Anisotropic two-photon Rabi model with a Stark term: lowest level of a sector

A doublet (σz = ±1, σ₊ = σ₋† = |↑⟩⟨↓|) couples to an untruncated oscillator a. In units of a's quantum,
H = a†a + 0.1σz − 0.25σz a†a + 0.6(a²σ₊ + a†²σ₋) + 0.3(a†²σ₊ + a²σ₋).
Enclose the lowest energy E among the states that H connects to |0,↓⟩ (no quanta).

Bounds, which may include a small safety margin, are rounded outwards (lower ones down, upper ones up). Gaps, misses and percentage errors come from the printed numbers.

a²σ₊ annihilates |0,↓⟩, and a†²σ₊ and a†²σ₋ alternately generate |0,↓⟩, |2,↑⟩, |4,↓⟩, |6,↑⟩, |8,↓⟩, …. In this chain d(n) = ⟨n|H|n⟩ and β(n) = ⟨n−1|H|n⟩², counting sites from 0.
|4j,↓⟩: d(2j) = 4j − 0.1 + 0.25(4j) = 5j − 0.1, β(2j) = 0.36(4j)(4j−1).
|4j+2,↑⟩: d(2j+1) = (4j+2) + 0.1 − 0.25(4j+2) = 3j + 1.6, β(2j+1) = 0.09(4j+2)(4j+1).
Thus d = −0.1, 1.6, 4.9, 4.6, 9.9, 7.6, 14.9, 10.6, … and β = 0, 0.18, 4.32, 2.7, 20.16, 8.1, 47.52, 16.38, ….

For any weight q > 0, a link can lower the energy by at most qψ(n)² + (β/q)ψ(n−1)², by a completed square. So H ≥ diag R, with R(n) = d(n) − q(n) − β(n+1)/q(n+1) and q(0) = 0. The weights q(2j) = 0.8(4j) and q(2j+1) = 0.3(4j+2) give
R(2j) = 5j − 0.1 − 0.8(4j) − 0.3(4j+1) = 0.6j − 0.4,
R(2j+1) = 3j + 1.6 − 0.3(4j+2) − 0.45(4j+3) = −0.35.
So R = −0.4, −0.35, 0.2, −0.35, 0.8, … and E ≥ R(0) = −0.4.

Now keep sites 0 to 10 exact. For the tail, q(2j) = 0.9(4j) and q(2j+1) = 0.3(4j+2) give
R(2j) = 5j − 0.1 − 0.9(4j) − 0.3(4j+1) = 0.2j − 0.4,
R(2j+1) = 3j + 1.6 − 0.3(4j+2) − 0.4(4j+3) = 0.2j − 0.2.
Beyond site 10, R(n) ≥ R(11) = 0.8 ≥ x = −0.3099, so there the pivots of H − x, eliminated inwards by p(n) = d(n) − x − β(n+1)/p(n+1), are at least q(n). From q(11) = 6.6, rounding down:
p(10): 25.2099 − 41.58/6.6 → 18.9099
p(9): 13.9099 − 136.8/18.9099 → 6.6755
p(8): 20.2099 − 27.54/6.6755 → 16.0843
p(7): 10.9099 − 86.4/16.0843 → 5.5382
p(6): 15.2099 − 16.38/5.5382 → 12.2522
p(5): 7.9099 − 47.52/12.2522 → 4.0314
p(4): 10.2099 − 8.1/4.0314 → 8.2006
p(3): 4.9099 − 20.16/8.2006 → 2.4515
p(2): 5.2099 − 2.7/2.4515 → 4.1085
p(1): 1.9099 − 4.32/4.1085 → 0.8584
p(0): 0.2099 − 0.18/0.8584 → 0.0002
All are positive, so E ≥ −0.3099. The state ψ = (200, −99, 50, −33, 18, −13, 7, −5, 3, −2, 1) has Σψ² = 53971 and Σdψ² = −4000 + 15681.6 + 12250 + 5009.4 + 3207.6 + 1284.4 + 730.1 + 265 + 179.1 + 54.4 + 24.9 = 34686.5, and the links subtract 2(19800√0.18 + 4950√4.32 + 1650√2.7 + 594√20.16 + 234√8.1 + 91√47.52 + 35√16.38 + 15√86.4 + 6√27.54 + 2√136.8) ≥ 51392.6, so ⟨H⟩ ≤ (34686.5 − 51392.6)/53971 ≤ −0.3095.

The coupling lowers the level by S = d(0) − E ≈ 0.210. Each row is a separate certificate, whose pivots keep more digits than the worked ones.
last site kept | lower (pivots) | upper (chain cut there) | gap/S | time
1 | −0.35 | −0.19 | 0.76 | 3 ms
4 | −0.316 | −0.301 | 0.071 | 5 ms
7 | −0.3102 | −0.3086 | 0.0076 | 5 ms
11 | −0.309707 | −0.309637 | 3.3e-4 | 4 ms
15 | −0.3096868 | −0.3096837 | 1.5e-5 | 6 ms
20 | −0.309685874 | −0.309685823 | 2.4e-7 | 7 ms

The bound −0.4 misses by 43% of S, of which 53% is ⟨R⟩ − R(0) and 47% the dropped squares. Uncertified, ⟨a†a⟩ ≈ 0.776 and ⟨σz⟩ ≈ −0.589.

Second-order perturbation theory about site 0 gives −0.1 − 0.18/1.7 ≈ −0.206, which is too high by 49% of S. Fourth order adds (0.18/1.7²)(0.18/1.7 − 4.32/5) ≈ −0.047, and the sum, −0.253, is too high by 27% of S. Without the odd links (rotating-wave approximation) the lowest level is the unpaired |0,↓⟩, at −0.1, which is too high by 100% of S.